Entropy of a five-state model with exclusions on the square lattice

Each site of the infinite square lattice is in one of the states a, b, c, d, e. Nearest neighbours may not form the pairs ae, bd, cc, de or ee, in either order. All allowed configurations have weight 1. Bound κ = lim Z^(1/N), where Z sums these weights on a rectangle of N sites with free boundaries. The entropy per site is ln κ.

Bounds are rounded outwards (lower ones down, upper ones up). Gaps and percentages come from the printed numbers.

Let λₙ and μₙ be the growth factors of Z per row on an open strip and on a cylinder, with rows of n sites. Building Z column by column instead uses a matrix S that is symmetric, because the weights are mirror symmetric. Rayleigh's principle for S, with half of a strip as trial vector, gives κ^(n−m) ≥ λₙ/λₘ for odd m < n, and tr Sⁿ gives κⁿ ≤ μₙ for even n (Calkin–Wilf).

Each growth factor is the top eigenvalue of a transfer matrix T. Rows equivalent under spatial symmetry form one class. Entry (i, j) sums the weights of all rows of class j that can follow one of class i. Rows that are forbidden, or that nothing can follow, are left out.

Strip of 1, on a, b, c, d, e: T = [1 1 1 1 0; 1 1 1 0 1; 1 1 0 1 1; 1 0 1 1 0; 0 1 1 0 0] maps (45, 42, 40, 33, 23) to (160, 150, 143, 118, 82), so 160/45 ≤ λ₁ ≤ 118/33. Numerically, λ₁ ≈ 3.5679.
Strip of 2, on aa, ab, ac, ad, bb, bc, be, cd, ce, dd: T = [1 2 2 2 1 2 0 2 0 1; 1 2 2 1 1 2 1 1 1 0; 1 2 1 2 1 1 1 1 1 1; 1 1 2 2 0 1 0 2 0 1; 1 2 2 0 1 2 2 0 2 0; 1 2 1 1 1 1 2 1 1 0; 0 1 1 0 1 2 1 0 1 0; 1 1 1 2 0 1 0 1 1 1; 0 1 1 0 1 1 1 1 1 0; 1 0 2 2 0 0 0 2 0 1] maps (24, 22, 21, 18, 21, 19, 12, 16, 12, 14) to (251, 227, 219, 189, 217, 199, 126, 164, 123, 148), so 164/16 ≤ λ₂ ≤ 148/14. Numerically, λ₂ ≈ 10.403. Closing it changes nothing, so μ₂ = λ₂.
Cylinder of 3, on aaa, aab, aac, aad, abb, abc, acd, add, bbb, bbc, bbe, bce, cdd, ddd: T = [1 3 3 3 3 6 6 3 1 3 0 0 3 1; 1 3 3 2 3 6 4 1 1 3 1 2 1 0; 1 3 2 3 3 4 4 3 1 2 1 2 2 1; 1 2 3 3 1 4 6 3 0 1 0 0 3 1; 1 3 3 1 3 6 2 0 1 3 2 4 0 0; 1 3 2 2 3 4 3 1 1 2 2 3 1 0; 1 2 2 3 1 3 4 3 0 1 0 1 2 1; 1 1 3 3 0 2 6 3 0 0 0 0 3 1; 1 3 3 0 3 6 0 0 1 3 3 6 0 0; 1 3 2 1 3 4 2 0 1 2 3 4 0 0; 0 1 1 0 2 4 0 0 1 3 2 4 0 0; 0 1 1 0 2 3 1 0 1 2 2 3 0 0; 1 1 2 3 0 2 4 3 0 0 0 0 2 1; 1 0 3 3 0 0 6 3 0 0 0 0 3 1] maps (23, 20, 20, 18, 18, 17, 15, 14, 17, 16, 10, 9, 12, 12) to (598, 514, 514, 459, 468, 448, 389, 371, 448, 408, 265, 238, 309, 317), so 459/18 ≤ μ₃ ≤ 265/10. Numerically, μ₃ ≈ 25.972.

Each eigenvalue lies between a Rayleigh quotient and the largest ratio (Tv)ᵢ/vᵢ of a positive vector (Collatz–Wielandt), and what follows uses those enclosures unrounded, or the exact values. The table takes the best m, and gives the least gap so far in ln κ over the entropy, Δ ≈ 1.09 per site. The time at n = 5 includes finding μ₅.
n | m | κ ≥ | κ ≤ | gap/Δ | time
2 | 1 | 2.9156 | 3.2254 | 9.3% | <0.01 s
3 | 1 | 2.9383 | – | 8.6% | <0.01 s
4 | 3 | 2.9649 | 2.9839 | 0.59% | 0.01 s
5 | 3 | 2.9652 | – | 0.58% | 0.06 s
6 | 5 | 2.9655 | 2.9679 | 0.074% | 0.5 s
7 | 5 | 2.9655 | – | 0.074% | 0.6 s
8 | 7 | 2.96561 | 2.96598 | 0.011% | 15 s

Parity matters here: μ₃^(1/3) = 2.9614 is below κ.

Altogether 1.08708 ≤ ln κ ≤ 1.08721. Averaging each interaction independently, like Pauling, gives κ ≈ 5 × (17/25)² = 2.3120, whose logarithm lies 23% of Δ below the lower bound.